Raising a lower bound with batches of operators: 5 electrons in 6 orbitals of SiN at 1.57 Å

SiN, with its nuclei 1.57 Å apart along z. We keep 5 electrons in 6 localized ROHF/cc-pVDZ orbitals of the doublet, and freeze the other 16. Filled in the mean field: 1 = πx(Si–N), 2 = πy(Si–N). Half filled: 3 = sp(N). Empty: 4 = πx*(Si–N), 5 = πy*(Si–N), 6 = σ*(Si–N).

Let a_p and b_p remove an up and a down electron from orbital p, and E_pq = a_p†a_q + b_p†b_q. Then H = Σ h_pq E_pq + ½ Σ (pq|rs) (E_pq E_rs − δ_qr E_ps) is defined by these rounded integrals, with h_pq = h_qp and (pq|rs) = (qp|rs) = (rs|pq). Any others are set to zero. That can drop small repulsion integrals. With that and the rounding, this H is only a model of the active space. Energies are in millihartree.
h11 = −2311, h22 = −2311, h33 = −2498, h44 = −1593, h55 = −1593, h66 = −1503, h14 = 445, h25 = 445, h36 = −215
(11|11) = 511, (11|22) = 465, (11|33) = 500, (11|44) = 379, (11|55) = 353, (11|66) = 402, (22|22) = 511, (22|33) = 500, (22|44) = 353, (22|55) = 379, (22|66) = 402, (33|33) = 635, (33|44) = 367, (33|55) = 367, (33|66) = 406, (44|44) = 371, (44|55) = 338, (44|66) = 358, (55|55) = 371, (55|66) = 358, (66|66) = 409
(12|12) = 23, (13|13) = 27, (14|14) = 102, (15|15) = 10, (16|16) = 25, (23|23) = 27, (24|24) = 10, (25|25) = 102, (26|26) = 25, (34|34) = 16, (35|35) = 16, (36|36) = 45, (45|45) = 17, (46|46) = 27, (56|56) = 27
(11|14) = −116, (11|25) = −102, (11|36) = 53, (22|14) = −102, (22|25) = −116, (22|36) = 53, (33|14) = −140, (33|25) = −140, (33|36) = 88, (44|14) = −22, (44|25) = −24, (44|36) = 7, (55|14) = −24, (55|25) = −22, (55|36) = 7, (66|14) = −39, (66|25) = −39, (66|36) = 22
(12|15) = −7, (12|24) = −7, (12|45) = 13, (13|16) = −2, (13|34) = −15, (13|46) = −5, (14|25) = 82, (14|36) = −49, (15|24) = 10, (15|45) = 2, (16|46) = 5, (23|26) = −2, (23|35) = −15, (23|56) = −5, (24|45) = 2, (25|36) = −49, (26|56) = 5, (34|46) = −4, (35|56) = −4

E₀ is the lowest energy of this finite-basis H for 5 electrons with total spin 1/2. ⟨H⟩ is linear in the moments γ_pq = ⟨E_pq⟩ and Γ(pq|rs) = ⟨E_pq E_rs⟩ − δ_qr γ_ps, the spin-free one- and two-electron reduced density matrices (RDMs). As H is real, we can take the state to be real, with γ_pq = γ_qp and Γ(pq|rs) = Γ(rs|pq) = Γ(qp|sr). Minimizing ⟨H⟩ over all values of the moments that meet a chosen set of necessary conditions is a semidefinite program, and gives a lower bound (the variational 2-RDM method, or bootstrap).

Our operators are the excitations E_pq, the triplet excitations M_pq = √6 b_p†a_q, the singlet pairs S_pq = b_q a_p + b_p a_q, the triplet pairs T_pq = √6 a_q a_p, the hole pairs S† and T†, and c_p = √2 a_p and c†. The square roots only clear fractions. Averaging a state over all directions of its spin leaves γ and Γ unchanged, so we always do so, for trial states too. Then γ and Γ determine the averages of our operators' products.

The N-representability conditions that we impose are:
- Sum rules, two for the number of electrons and one for the total spin: Σ γ_pp = 5, Σ_r Γ(pq|rr) = 4γ_pq and Σ Γ(pq|qp) = −4.
- Box bounds: 0 ≤ γ_pp ≤ 2, 0 ≤ Γ(pp|qq) ≤ 4, and any other γ is within ±1 and Γ within ±2.
- ⟨A†A⟩ ≥ 0 for each single operator A above.
- The square O†O has ⟨O†O⟩ ≥ 0 for every real combination O of the operators in a chosen basis, so that their moment matrix ⟨A†B⟩ is positive semidefinite. It has a block for each type of operator, and the constant 1 counts as type E. Complete blocks give the P (S, T), Q (S†, T†) and G (E, M) conditions.

This H is small enough to diagonalize, so we do that first. To make a trial state, we take the main kets of the exact lowest state, and optimize and round their amplitudes. This trial state, which we don't normalize, gives an upper bound. In its kets, pq creates the singlet pair a_p†b_q† + a_q†b_p†, pp creates a_p†b_p†, and a lone p creates a_p†.
ψ = 100|11 22 3⟩ − 14|11 55 3⟩ − 14|22 44 3⟩ − 8|11 35 2⟩ − 8|22 34 1⟩ − 7|14 25 3⟩ + 3|11 25 6⟩ + 3|12 45 3⟩ + 3|14 22 6⟩ − 2|11 66 3⟩ + 2|14 55 3⟩ − 2|22 66 3⟩ + 2|25 44 3⟩ + 2|44 55 3⟩ − |14 55 6⟩ − |25 44 6⟩
Its energy is U ≈ −7023.911, and its correlation energy, counted from its first ket, is 64. The orbitals hold 1.92, 1.92, 1.00, 0.08, 0.08 and 0.01 electrons, each rounded separately. By the gap we mean U minus the lower bound, and by a gain or loss a rise or fall of the lower bound. We also solve with complete blocks beforehand, and use that bound and E₀ to judge our progress and decide when to stop.

We start from 73 operators, and add 9 by a quick search that, after each solve, takes the candidate with the highest estimated gain per operator. That gives this basis:
Block E: 1, E11, E12, E14, E15, E21, E22, E24, E25, E36, E41, E42, E44, E45, E51, E52, E54, E55, E66
Block M: all but M13, M16, M23, M26, M31, M32, M34, M35, M43, M46, M53, M56, M61, M62, M63, M64 and M65
Block S: all but S13, S16, S23, S26, S34, S35, S46 and S56
Block S†: S11†, S12†, S14†, S15†, S22†, S24†, S25†, S44†, S45†, S55†
Block T: T12, T14, T15, T24, T25, T36, T45
Block T†: T12†, T14†, T15†, T24†, T25†, T45†
Block c: all but c3 and c6
Block c†: all but c3† and c6†
The bound is then −7084.4.

For a large molecule, one solve for each operator is too slow, so here we add batches of up to 5. A candidate is an operator or small group that would give its block a negative eigenvalue at the minimizer, and its square is that of the lowest eigenvector. In each round we shortlist up to 80 candidates, by cheap estimates that use ψ. Choices are made before rounding, and ties or very near ties are broken arbitrarily. Gains, losses and computed bounds follow from the rounded gaps, so a very small gain or loss shows as zero. Moments, matrix entries, weights and other diagnostics are each rounded from unrounded values, so they can disagree in the last digits, or show as zero when small. Numbers are computed in floating point unless they are called proved. Proved bounds are rounded outwards, and the windows between them come from the printed numbers, as do percentages. By the minimizer we mean the optimal moments, taken near their analytic centre if they aren't unique.

If a square averages to −v at the minimizer, forcing it up to zero should raise the bound by about kv²/2, where k is its stiffness. A new operator often gains more than that, since it allows other squares too. One extra solve gives the stiffness of every square: 1/k = gᵀ(∇²Φ)⁻¹g, where g is the gradient of that average with respect to the independent moments, and Φ = −μ Σ log det is the interior-point solver's barrier, summed over the blocks and scalar inequalities, at the central path's point with μ = gap/200.

Candidates can overlap, if they push the minimizer the same way. With C_ij = g_iᵀ(∇²Φ)⁻¹g_j, the overlap of two is C_ij/√(C_ii C_jj), and a batch's joint estimate is the maximum of w·v − wᵀCw/2 over weights w ≥ 0. We fill batches in several ways: by violation per operator, by estimate per operator, by whatever adds most to the joint estimate per operator, and by estimate within each of the two most promising blocks, if that gives a full batch that is new. To offset the factors √6, we divide the violations in blocks M, T and T† by 3 before comparing them. We then solve again for each batch and keep the best. The gains of single candidates and pairs are shown only for comparison, and the pairs are mostly those with the lowest and highest overlaps.

The dual solution is a certificate: it writes ⟨H⟩ as the bound plus nonnegative terms, such as weighted squares. A term's slack is its value in ψ, so the slacks add up to the gap and show where the bound, or ψ, falls short. In a tight certificate, an operator's square can therefore have a large weight only if the operator nearly annihilates ψ. A certificate's split into squares isn't unique, so squares that we quote in different places can come from different splits.

Round 1. The gap is 60.5.
Slack in each block or other part of the certificate, leaving out any that rounds to zero: single operators 2, E 19, M 9, S 28, T 3.
Terms with most slack, taking at most one from each block: the square of S33 − 0.97 S14 − 0.97 S25 + 0.82 S66 + … with weight 10 has 26; the square of E36 − 0.34 E44 − 0.34 E55 + 0.59 + … with weight 250 has 15.
The off-diagonal moments that lower the minimizer's energy most, relative to ψ, are Γ(13|13) = −0.83 (0.00 in ψ; coefficient 27 in ⟨H⟩, counting every term with this moment), Γ(23|23) = −0.83 (0.00 in ψ; coefficient 27 in ⟨H⟩), Γ(14|36) = 0.24 (0.06 in ψ; coefficient −98 in ⟨H⟩) and Γ(25|36) = 0.24 (0.06 in ψ; coefficient −98 in ⟨H⟩).
The candidates in any of the batches:
add | lowest eigenvector of the enlarged matrix | eigenvalue −v | eigenvector's square in ψ | k | kv²/2 | gain
E13, E31 | 0.7 E13 + 0.7 E31 | −0.50 | 0.48 | 15 | 1.9 | 0.6
E23, E32 | 0.7 E23 + 0.7 E32 | −0.50 | 0.48 | 15 | 1.9 | 0.6
E63 | 0.6 E14 + 0.6 E25 − 0.4 E36 − 0.2 E63 + … | −0.056 | 0.027 | 2000 | 3.1 | 8.2
M63 | M36 − 0.1 M66 − 0.1 M63 + … | −0.069 | 0.059 | 300 | 0.7 | 1.1
S33† | 0.7 S33† + 0.5 S11† + 0.5 S22† + … | −2.3 | 0.04 | 20 | 53 | 22.3
T16, T34 | 0.7 T34 − 0.7 T16 | −0.040 | 0.030 | 170 | 0.1 | 0.2
T26, T35 | 0.7 T35 − 0.7 T26 | −0.040 | 0.030 | 170 | 0.1 | 0.2
Some pairs of them:
one | other | overlap | gain from both
E13, E31 | E23, E32 | −0.73 | 8.4
E13, E31 | S33† | 0.32 | 22.3
E23, E32 | E63 | 0.03 | 8.9
E63 | M63 | 0.49 | 8.3
The batches:
filled by | candidates | sum of estimates | joint estimate | gain
most violated | S33†; E13, E31; E23, E32 | 56.8 | 53 | 22.3
highest estimates | S33†; E63; E13, E31; M63 | 58.7 | 53 | 36.7
best joint estimate | S33†; T16, T34; T26, T35 | 53.2 | 55 | 23.5
block E only | E63; E13, E31; E23, E32 | 6.9 | 16 | 18.5
We keep E13, E31, E63, M63 and S33†.

Round 2. The gap is 23.76.
Slack by part: single operators 2.2, E 7.0, M 8.4, S 3.3, S† 1.2, T 1.7.
Off the diagonal, the energy is lowered most by Γ(14|36) = 0.14 (0.06 in ψ; coefficient −98 in ⟨H⟩), Γ(25|36) = 0.14 (0.06 in ψ; coefficient −98 in ⟨H⟩), Γ(33|36) = −0.034 (0.000 in ψ; coefficient 176 in ⟨H⟩) and Γ(13|34) = 0.30 (0.11 in ψ; coefficient −30 in ⟨H⟩).
The candidates in any of the batches:
add | eigenvector | −v | in ψ | k | kv²/2 | gain
E26, E53 | E26 + 0.04 E53 | −0.00017 | 0.0010 | 1100 | <0.01 | 0.00
E32, E35 | 0.9 E35 − 0.4 E32 | −0.048 | 0.11 | 150 | 0.17 | 0.16
E34 | 0.9 E34 − 0.4 E31 − 0.07 E13 | −0.049 | 0.11 | 160 | 0.19 | 0.17
S23†, S35† | 0.9 S23† − 0.3 S35† | −0.11 | 0.077 | 380 | 2.3 | 1.72
S36† | 0.6 S11† + 0.6 S22† − 0.5 S33† − 0.09 S36† + … | −0.0070 | 0.023 | 300 | 0.01 | 0.06
S66† | 0.7 S11† + 0.7 S22† + 0.1 S44† + 0.07 S66† + … | −0.021 | 0.015 | 430 | 0.09 | 0.25
T16, T34 | 0.8 T16 − 0.5 T34 | −0.033 | 0.013 | 310 | 0.17 | 0.31
Some pairs of them:
one | other | overlap | gain from both
E32, E35 | S23†, S35† | 0.51 | 1.72
E34 | T16, T34 | −0.50 | 1.16
S23†, S35† | T16, T34 | −0.03 | 1.99
S36† | S66† | 0.77 | 0.31
The batches:
filled by | candidates | sum of estimates | joint estimate | gain
most violated | S23†, S35†; E34; E32, E35 | 2.66 | 2.7 | 2.32
highest estimates | S23†, S35†; E34; S66†; S36† | 2.59 | 2.8 | 2.59
best joint estimate | S23†, S35†; E34; T16, T34 | 2.66 | 3.3 | 3.31
block E only | E34; E32, E35; E26, E53 | 0.36 | 0.47 | 0.54
We keep E34, S23†, S35†, T16 and T34. Since E34 takes an electron from the nearly empty πx*(Si–N), it nearly annihilates ψ, and its square averages to only 0.059 there. The new certificate has E34 in the square of E34 − 0.39 E31 − 0.08 E13, with weight 20, and its cross terms with E34 supply −16 of the coefficient −30 of Γ(13|34) in ⟨H⟩.

Round 3. The gap is 20.45.
Terms with most slack: the square of E14 + 0.95 E25 − 0.93 E36 − 1.07 + … with weight 94 has 5; the square of M25 + 0.86 M14 − 0.43 M55 + 0.34 M33 + … with weight 14 has 2.3; the square of S66 + 0.26 S44 + 0.2 S55 + 0.17 S14 + … with weight 66 has 1.7.
The candidates in any of the batches:
add | eigenvector | −v | in ψ | k | kv²/2 | gain
E32, E35 | 0.9 E35 − 0.3 E32 | −0.037 | 0.062 | 200 | 0.14 | 0.19
E61 | 0.9 E34 − 0.4 E31 + 0.08 E61 − 0.07 E13 | −0.010 | 0.084 | 2400 | 0.12 | 0.22
S13†, S34† | S13† − 0.3 S34† | −0.083 | 0.063 | 510 | 1.8 | 1.46
S36† | S22† − 0.2 S33† − 0.2 S11† − 0.1 S36† + … | −0.011 | 0.020 | 80 | <0.01 | 0.03
S56† | S23† − 0.3 S35† − 0.04 S56† | −0.0037 | 0.061 | 3000 | 0.02 | 0.07
S66† | 0.7 S11† + 0.7 S22† − 0.1 S14† + 0.07 S66† + … | −0.021 | 0.013 | 1100 | 0.24 | 0.37
T13, T46 | 0.8 T46 + 0.5 T34 − 0.4 T16 − 0.1 T13 | −0.052 | 0.033 | 310 | 0.42 | 1.22
T46 | 0.8 T46 − 0.5 T16 + 0.5 T34 | −0.011 | 0.015 | 450 | 0.03 | 0.06
Some pairs of them:
one | other | overlap | gain from both
E32, E35 | S56† | −0.27 | 0.27
E61 | S13†, S34† | −0.07 | 1.55
E61 | T13, T46 | 0.26 | 1.28
S13†, S34† | T13, T46 | 0.13 | 2.24
The batches:
filled by | candidates | sum of estimates | joint estimate | gain
most violated | S13†, S34†; S66†; E32, E35 | 2.18 | 2.2 | 2.57
highest estimates | S13†, S34†; S66†; T13, T46 | 2.46 | 2.2 | 2.60
best joint estimate | S13†, S34†; S66†; E61; T46 | 2.19 | 2.3 | 2.04
block S† only | S13†, S34†; S66†; S56†; S36† | 2.06 | 2.0 | 1.99
We keep S13†, S34†, S66†, T13 and T46.

Round 4. The gap is 17.85.
The candidates in any of the batches:
add | eigenvector | −v | in ψ | k | kv²/2 | gain
E32, E35 | 0.9 E35 − 0.3 E32 | −0.070 | 0.060 | 190 | 0.47 | 0.49
E43 | E34 − 0.3 E31 − 0.1 E13 + 0.05 E43 | −0.0030 | 0.049 | 2400 | 0.01 | 0.05
E46 | 0.8 E34 + 0.6 E46 − 0.2 E31 − 0.1 E13 | −0.0048 | 0.033 | 470 | 0.01 | 0.01
E61 | E34 − 0.3 E31 − 0.07 E13 + 0.04 E61 | −0.0028 | 0.049 | 2400 | 0.01 | 0.04
S23, S35 | S35 − 0.3 S23 | −0.038 | 0.043 | 220 | 0.16 | 0.21
S26† | 0.9 S23† − 0.3 S35† − 0.1 S26† | −0.0023 | 0.074 | 2800 | 0.01 | 0.04
S36† | 0.7 S33† − 0.6 S22† − 0.3 S11† + 0.1 S36† + … | −0.0079 | 0.026 | 600 | 0.02 | 0.10
S56† | 0.9 S23† − 0.3 S35† − 0.05 S56† | −0.0039 | 0.074 | 3500 | 0.03 | 0.08
T26, T35 | 0.9 T26 − 0.3 T35 | −0.030 | 0.0039 | 670 | 0.30 | 0.35
Some pairs of them:
one | other | overlap | gain from both
E32, E35 | S23, S35 | 0.83 | 0.49
E32, E35 | T26, T35 | −0.30 | 0.95
E43 | E61 | 0.82 | 0.09
E61 | T26, T35 | 0.08 | 0.39
The batches:
filled by | candidates | sum of estimates | joint estimate | gain
most violated | E32, E35; S23, S35; S36† | 0.65 | 0.47 | 0.58
highest estimates | E32, E35; T26, T35; S56† | 0.80 | 1.1 | 0.96
best joint estimate | E32, E35; T26, T35; S26† | 0.78 | 1.3 | 1.01
block E only | E32, E35; E43; E61; E46 | 0.50 | 0.49 | 0.65
We keep E32, E35, S26†, T26 and T35. To see why E35 and E32 go together, note that E35|11 35 2⟩ = −2 E32|11 22 3⟩. These kets have amplitudes −8 and 100 in ψ, so they cancel in E35 − 0.16 E32. Its square averages to 0.036 in ψ, against 0.059 for E35 alone. The new certificate has E32 in the square of E35 − 0.3 E32, with weight 15, and its cross terms with E32 supply −8.9 of the coefficient −30 of Γ(23|35) in ⟨H⟩.

With 20 operators added, the bound is −7040.75 and the gap is 16.84. We stop here, because none of the batches that we try next would close even a twentieth of the gap.

Gains from completing one block: E → 1.86; M → 0.25; S → 1.09; S† → 0.14; T → 0.58; T† → 0.00.
Completing every block, which gives all of P, Q and G, would leave a gap of 13.68. Adding the T1 and T2 conditions as well, ⟨O†O + OO†⟩ ≥ 0 for every cubic O, would leave 6.23.

The sum-of-squares certificate for the conditions that we chose, rounded to rational numbers and verified in exact arithmetic, proves E₀ ≥ −7040.76. These are some of its main squares:
weight | operator | slack
131 | E25 + 0.63 E14 + 0.53 E44 − 0.69 + … | 3.3
93 | E36 − 0.39 E55 − 0.37 E14 + 0.82 + … | 1.0
59 | E14 + 0.44 E55 + 0.41 E66 − 0.19 + … | 0.5
25 | S44 + 0.52 S14 + 0.2 S55 + 0.15 S11 + … | 0.2
11 | M25 − 0.42 M55 + 0.4 M14 − 0.39 M44 + … | 0.7
10 | T24 + T15 + … | 0.5
Since E36 takes an electron from the nearly empty σ*(Si–N), it nearly annihilates ψ, and its square averages to only 0.0044 there.
Note that S44|22 44 3⟩ = S11|11 22 3⟩. These kets have amplitudes −14 and 100 in ψ, so they cancel in S44 + 0.14 S11. Its square averages to 0.0057 in ψ, against 0.076 for S44 alone.

With the trial state, we have proved −7040.76 ≤ E₀ ≤ −7023.91, a window of 16.85, or 26% of ψ's correlation energy. Our earlier diagonalization gave E₀ ≈ −7025.46, so the lower bound is off by 15.30 and the upper by 1.55.